A strict-correlation bound on the ground state of five electrons hopping on 11 sites of a face-centred cubic lattice

A finite lattice model has five spin-polarized electrons, at most one per site. With coordinates in units of 1/√2, the sites are A (2,0,0), B (4,0,0), C (3,1,0), D (1,0,1), E (3,0,1), F (2,0,2), G (3,1,2), H (0,1,3), J (2,1,3), K (1,2,3), L (3,2,3). The Coulomb pair energy 36/r is rounded to w = 36, 25, 21, 18, 16, 15, 14, 12, 11, 10 at squared distances r² = 1, 2, 3, 4, 5, 6, 7, 9, 11, 13. A trap 11r² around F gives the rounded site energies v = A 22, B 44, C 33, D 11, E 11, F 0, G 11, H 33, J 11, K 33, L 33. With n_i counting the particles on site i, the Hamiltonian is Ĥ = T + Σ v_i n_i + W, where W is the total repulsion and T hops with amplitude −t = −15 along the bonds AC, AD, AE, BC, BE, CE, DF, EF, EG, FG, FJ, GJ, GL, HK, JK, JL. E₀ is its lowest eigenvalue.

Bounds are rounded outwards (lower ones down, upper ones up). Gaps come from the printed numbers.

The pair energies are
   B  C  D  E  F  G  H  J  K  L
A 25 36 36 36 25 21 14 16 14 14
B    36 16 36 18 21 10 14 11 14
C       21 36 21 25 12 16 14 16
D          25 36 21 21 21 18 15
E             36 36 14 21 15 18
F                36 21 36 21 21
G                   16 36 21 36
H                      25 36 16
J                         36 36
K                            25

Upper bounds. Without hopping, the best configuration (list of occupied sites) is BDFHL, with repulsion 16 + 18 + 10 + 14 + 36 + 21 + 15 + 21 + 21 + 16 = 188 and site energy 121, so E₀ ≤ 309. A trial vector from diagonalizing 462 states gives E₀ ≤ 207.32, with ⟨n⟩ = A 0.48, B 0.31, C 0.35, D 0.64, E 0.39, F 0.63, G 0.29, H 0.61, J 0.33, K 0.38, L 0.60 (rounding makes them total 5.01). Gaps are relative to the 101.68 that hopping gains.

Lower bounds. For any potential u, Ĥ = (T + Σ (v_i + u_i) n_i) + (W − Σ u_i n_i). The first part describes free fermions, and is at least the sum of its lowest filled levels, which are rounded down here. The second is classical, and is at least its minimum over the 462 configurations.
1. Take u = 0. The filled levels sum to −39.78 − 12.43 + 0.72 + 10.78 + 18.18 = −22.53. The classical minimum is 177, at BCDHL. So E₀ ≥ 154.47 (gap 52%).
2. Take u = −v, which leaves bare hopping. The filled levels sum to −51.56 − 33.89 − 16.39 − 13.94 − 2.14 = −117.92. The classical minimum is 188 + 121 = 309, at BDFHL. So E₀ ≥ 191.08 (gap 16%).
3. Take the mean field of the trial occupations, Σ_{j≠i} w_ij ⟨n_j⟩, rounded and shifted: u = (25, 8, 22, 22, 40, 36, 45, 0, 41, 19, 6). The filled levels sum to −4.85 + 15.04 + 24.85 + 26.03 + 39.00 = 100.07. The classical minimum is 215 − 138 = 77, at ABGJK. So E₀ ≥ 177.07 (gap 30%).
4. Maximize over u, which is Kohn–Sham theory with the strictly correlated functional, and round: u = (28, 0, 15, 33, 37, 42, 39, 5, 33, 15, 14). The filled levels sum to −5.15 + 12.76 + 26.73 + 31.00 + 44.05 = 109.39. The classical minimum is 204 − 115 = 89, at ABDGK (tied with 13 others). So E₀ ≥ 198.39 (gap 8.8%).

Before u is rounded, mixtures of the free ground states and of the classical minima share one density, A 0.50, B 0.38, C 0.37, D 0.57, E 0.37, F 0.61, G 0.30, H 0.62, J 0.39, K 0.38, L 0.50 (uncertified; rounding makes them total 4.99). The determinant of the filled levels is itself a trial state, with energy at most 209.2. The gap of 8.93 has two sources: the trial vector lies 1.35 above step 4's sum of levels and 7.58 above its classical minimum. Eight of the vector's likeliest configurations are
configuration | repulsion W | Σu | W − Σu above its minimum | probability
CDFHL | 200 | 109 | 2 | 0.038
DEFHL | 223 | 131 | 3 | 0.031
ABFHL | 178 | 89 | 0 | 0.031
BDFHL | 188 | 94 | 5 | 0.028
AEFHL | 215 | 126 | 0 | 0.027
CDFKL | 208 | 119 | 0 | 0.027
DEFKL | 230 | 141 | 0 | 0.022
CDFHJ | 230 | 128 | 13 | 0.020

Changing the hopping, with u optimized anew and each gap relative to that hopping's gain:
t | E₀ ≥, with u = 0 | E₀ ≥, best u | E₀ ≤ | gap
1 | 220.5 | 303.90 | 306.49 | 103%
2 | 219.3 | 297.05 | 301.53 | 60%
8 | 197.9 | 252.42 | 260.34 | 16%
15 | 154.4 | 198.39 | 207.32 | 8.8%
20 | 118.4 | 159.49 | 168.73 | 6.6%
80 | −345.7 | −311.07 | −300.83 | 1.7%